Building a superpotential for a donor with a Gaussian central cell in four dimensions, one function at a time

In the continuum in four dimensions, H = −½∇² + V(r) in atomic units, with V(r) = −1/r − 0.5e^(−4r²). Bound the lowest level E with ℓ = 0 and with ℓ = 2 by factorizing H. Errors are relative to the binding energy.

Bounds are rounded outwards (lower ones down, upper ones up); bounds on L may have an extra margin. Errors come from the printed numbers, unless stated otherwise.

For ℓ = 0 and any φ(r), let A = d/dr − 3/(2r) + φ. On reduced radial functions H = ½A†A + L, where L = V + ½(φ′ + 3φ/r − φ²), so E ≥ inf L (Barta), as A†A ≥ 0. If the solution of Au = 0 has a finite norm and energy, it gives the upper bound ⟨L⟩. Maximizing inf L is a convex problem. Of 27 candidate terms, each step adds the one that does best and can be rounded and proved in interval arithmetic, with near ties going to the shorter formula. A few of the others, picked by rank, are compared with it, using unrounded and uncertified optima. The tables give each step's bounds, L at a few radii, and the time to round and prove the lower bound. Errors are measured from the middle of the node count's interval.

1. Alone, 1/(10 + r) leaves an error of 11%. Using e^(−0.1r) instead would make it 1.2 times as large, and using a constant instead would make it 2.0 times as large. With φ = 8/(10 + r), L = −1/r + 12/(r(10 + r)) − 36/(10 + r)² − 0.5e^(−4r²) ≥ −0.251, tightest at r ≈ 2.0. Here u = r^(3/2) (10 + r)⁻⁸.
2. Adding r e^(−r) removes 70% of the error. That gain would be 93% as large with r/√(100 + r²), 83% with a constant and under 1% with 1/r. With φ = 9.4/(10 + r) − 0.349r e^(−r), L = −1/r + 14.1/(r(10 + r)) − 48.88/(10 + r)² − 0.698e^(−r) + 0.1745r e^(−r) + 3.2806r e^(−r)/(10 + r) − 0.0609005r²e^(−2r) − 0.5e^(−4r²) ≥ −0.2336, tightest at r ≈ 0.60 and 3.2. Here u = r^(3/2) (10 + r)^(−9.4) exp(−0.349e^(−r) − 0.349r e^(−r)).
3. Adding e^(−0.1r) removes 50% of the error. That gain would be 61% as large with r e^(−0.5r), 30% with r/√(4 + r²) and under 1% with a constant. With φ = 27.6/(10 + r) − 0.14r e^(−r) − 1.91e^(−0.1r), φ′ = −27.6/(10 + r)² + 0.14(r − 1)e^(−r) + 0.191e^(−0.1r) and L ≥ −0.2298, tightest at r ≈ 3.0 and 14.
4. Adding r e^(−0.04r²) removes 50% of the error. That gain would be 96% as large with r/√(1 + r²). With φ = 25.4/(10 + r) − 0.29r e^(−r) − 1.612e^(−0.1r) − 0.0158r e^(−0.04r²), φ′ = −25.4/(10 + r)² + 0.29(r − 1)e^(−r) + 0.1612e^(−0.1r) + 0.000632(2r² − 25)e^(−0.04r²) and L ≥ −0.2279, tightest at r ≈ 1.7 and 3.4.

A validated node count gives −0.2260268 < E < −0.2260267.
step | lower | error | upper | error | L(0.5) | L(1.5) | L(2.7) | L(4.4) | L(8) | time
1 | −0.251 | 11% | −0.2197 | 2.8% | −0.225 | −0.243 | −0.244 | −0.211 | −0.153 | 40 ms
2 | −0.2336 | 3.4% | −0.2249 | 0.50% | −0.2229 | −0.2276 | −0.2326 | −0.2275 | −0.1772 | 70 ms
3 | −0.2298 | 1.7% | −0.225963 | 0.028% | −0.2276 | −0.2234 | −0.2297 | −0.2284 | −0.2256 | 0.1 s
4 | −0.2279 | 0.83% | −0.225979 | 0.021% | −0.2164 | −0.2274 | −0.2275 | −0.2273 | −0.2270 | 0.2 s

Refitting without one term multiplies the final unrounded error by 5.0 (1/(10 + r)), 3.9 (r e^(−r)), 3.2 (e^(−0.1r)) and 2.1 (r e^(−0.04r²)). At step 4 the dual optimum (uncertified), the lowest-energy distribution that these terms can't rule out, puts probabilities 0.054, 0.363, 0.543 and 0.040 at r ≈ 0.614, 1.69, 3.54 and 9.11. Its ⟨r⟩ ≈ 2.93 and ⟨V⟩ ≈ −0.466 compare with the true 2.94 and −0.461.

For ℓ = 2, L = V + ½(φ′ + 7φ/r − φ²).

1. Alone, 1/(50 + r) leaves an error of 5.8%. Using e^(−0.02r) instead would make it 1.2 times as large, and using 1/√r instead would make it 2.8 times as large. With φ = 18/(50 + r), L = −1/r + 63/(r(50 + r)) − 171/(50 + r)² − 0.5e^(−4r²) ≥ −0.0432, tightest at r ≈ 12. Here u = r^(7/2) (50 + r)⁻¹⁸.
2. Adding r e^(−0.2r) removes 83% of the error. That gain would be 94% as large with r/(25 + r²). With φ = 20.3/(50 + r) − 0.0384r e^(−0.2r), L = −1/r − 0.1536e^(−0.2r) + 0.00384r e^(−0.2r) − 0.00073728r²e^(−0.4r) + 71.05/(r(50 + r)) + 0.77952r e^(−0.2r)/(50 + r) − 216.195/(50 + r)² − 0.5e^(−4r²) ≥ −0.04122, tightest at r ≈ 7.4 and 16. Here u = r^(7/2) (50 + r)^(−20.3) exp(−0.96e^(−0.2r) − 0.192r e^(−0.2r)).
3. Adding r/√(2500 + r²) removes 79% of the error. That gain would be 86% as large with a constant. With φ = 16.13/(50 + r) − 0.0097r e^(−0.2r) + 0.157r/√(2500 + r²), φ′ = −16.13/(50 + r)² + 0.00194(r − 5)e^(−0.2r) + 392.5/(2500 + r²)^(3/2) and L ≥ −0.0409, tightest at r ≈ 18.

A validated node count gives −0.040816335 < E < −0.040816334.
step | lower | error | upper | error | L(4) | L(9) | L(13) | L(19) | L(30) | time
1 | −0.0432 | 5.8% | −0.04049 | 0.80% | −0.0170 | −0.0416 | −0.0431 | −0.0405 | −0.0338 | 30 ms
2 | −0.04122 | 0.99% | −0.040777 | 0.096% | −0.03376 | −0.04107 | −0.04108 | −0.04098 | −0.03688 | 80 ms
3 | −0.0409 | 0.20% | −0.04081536 | 0.0024% | −0.03774 | −0.040887 | −0.040856 | −0.040894 | −0.040353 | 0.2 s

At step 3 the dual optimum (uncertified), the lowest-energy distribution that these terms can't rule out, puts probabilities 0.0004, 0.3966 and 0.6030 at r ≈ 0.387, 8.57 and 17.5. Its ⟨r⟩ ≈ 14.0 and ⟨V⟩ ≈ −0.0819 compare with the true 14.0 and −0.0816.

These factorizations alone put the excitation energy between 0.1850 and 0.1871.